Zero-energy scattering off a soft barrier

(a) In three dimensions H = −∇² + V (ħ²/2m = 1), with V = 2r² for r < 1 and V = 0 beyond. The regular zero-energy solution with ℓ = 0 has the radial part 1 − a/r outside. Enclose a.
(b) The regular zero-energy solution with ℓ = 2 has the radial part r²(1 − a/r⁵) outside. The rest is as in (a).

Bounds are rounded outwards (lower ones down, upper ones up). Gaps and percentages come from the rounded numbers as printed.

(a) Write that part as f. Then f + Kf = 1, where K takes each rⁿ in Vf to (n + 3 − rⁿ⁺²)/((n + 2)(n + 3)). K is positive for the product (f, g) = ∫Vfg r²dr, and a = (1, (1 + K)⁻¹1). The Born terms are mₖ = (1, Kᵏ1).

m₀ = (1, 1) = 2/5. As K ≥ 0, a ≤ 2/5 = 0.4.

K1 = 1/2 − r⁴/10, so m₁ = (1, K1) = 1/5 − 1/45 = 8/45. Schwinger's a ≥ 2(1, g) − (g, (1 + K)g) with constant g gives a ≥ m₀²/(m₀ + m₁) = (2/5)²/(26/45) = 18/65 > 0.2769230.

m₂ = (K1, K1) = 1/10 − 1/45 + 1/650 = 232/2925. The same step on m₀ − a = (1, K(1 + K)⁻¹1) gives a ≤ m₀ − m₁²/(m₁ + m₂) = 2/5 − (8/45)²/(752/2925) = 586/2115 < 0.2770686.

K²1 = 9/40 − r⁴/20 + r⁸/360, so m₃ = (K1, K²1) = 9/200 − 19/1800 + 23/23400 − 1/30600 = 352/9945. With g spanned by 1 and K1, the matrix of 1 + K is M = [[26/45, 752/2925], [752/2925, 5704/49725]], and b = (m₀, m₁) gives a ≥ b·M⁻¹b = 18/65 + (−8/38025)²/(13096/42017625) = 4082/14733 > 0.2770650.

So 0.2770650 ≤ a ≤ 0.2770686, a gap of 0.0013% of a itself. Numerically (uncertified) a ≈ 0.27706510. On the same scale the lower bounds 0.2769230 and 0.2770650 miss it by 0.051% and under 0.0001%, and the upper bounds 0.4000000 and 0.2770686 by 44% and 0.0013%. The partial sums of the Born series Σ(−1)ᵏmₖ are 0.400, 0.222, 0.302 and 0.266.

(b) Write that part as r²f. Then f + Kf = 1, where K takes each rⁿ in Vf to ((n + 7)/5 − rⁿ⁺²)/((n + 2)(n + 7)). K is positive for the product (f, g) = (1/5)∫Vfg r⁶dr, and a = (1, (1 + K)⁻¹1).

m₀ = (1, 1) = 2/45. As K ≥ 0, a ≤ 2/45 < 0.0444445.

K1 = 1/10 − r⁴/18, so m₁ = (1, K1) = 1/225 − 1/585 = 8/2925. Schwinger's a ≥ 2(1, g) − (g, (1 + K)g) with constant g gives a ≥ m₀²/(m₀ + m₁) = (2/45)²/(46/975) = 26/621 > 0.0418679.

m₂ = (K1, K1) = 1/2250 − 1/2925 + 1/13770 = 392/2237625. The same step on m₀ − a = (1, K(1 + K)⁻¹1) gives a ≤ m₀ − m₁²/(m₁ + m₂) = 2/45 − (8/2925)²/(6512/2237625) = 1994/47619 < 0.0418741.

So 0.0418679 ≤ a ≤ 0.0418741, a gap of 0.015% of a itself. Numerically (uncertified) a ≈ 0.04187397. On the same scale the lower bound misses it by 0.014%, and the upper bounds 0.0444445 and 0.0418741 by 6.1% and 0.00031%. The partial sums of the Born series Σ(−1)ᵏmₖ are 0.0444, 0.0417 and 0.0419.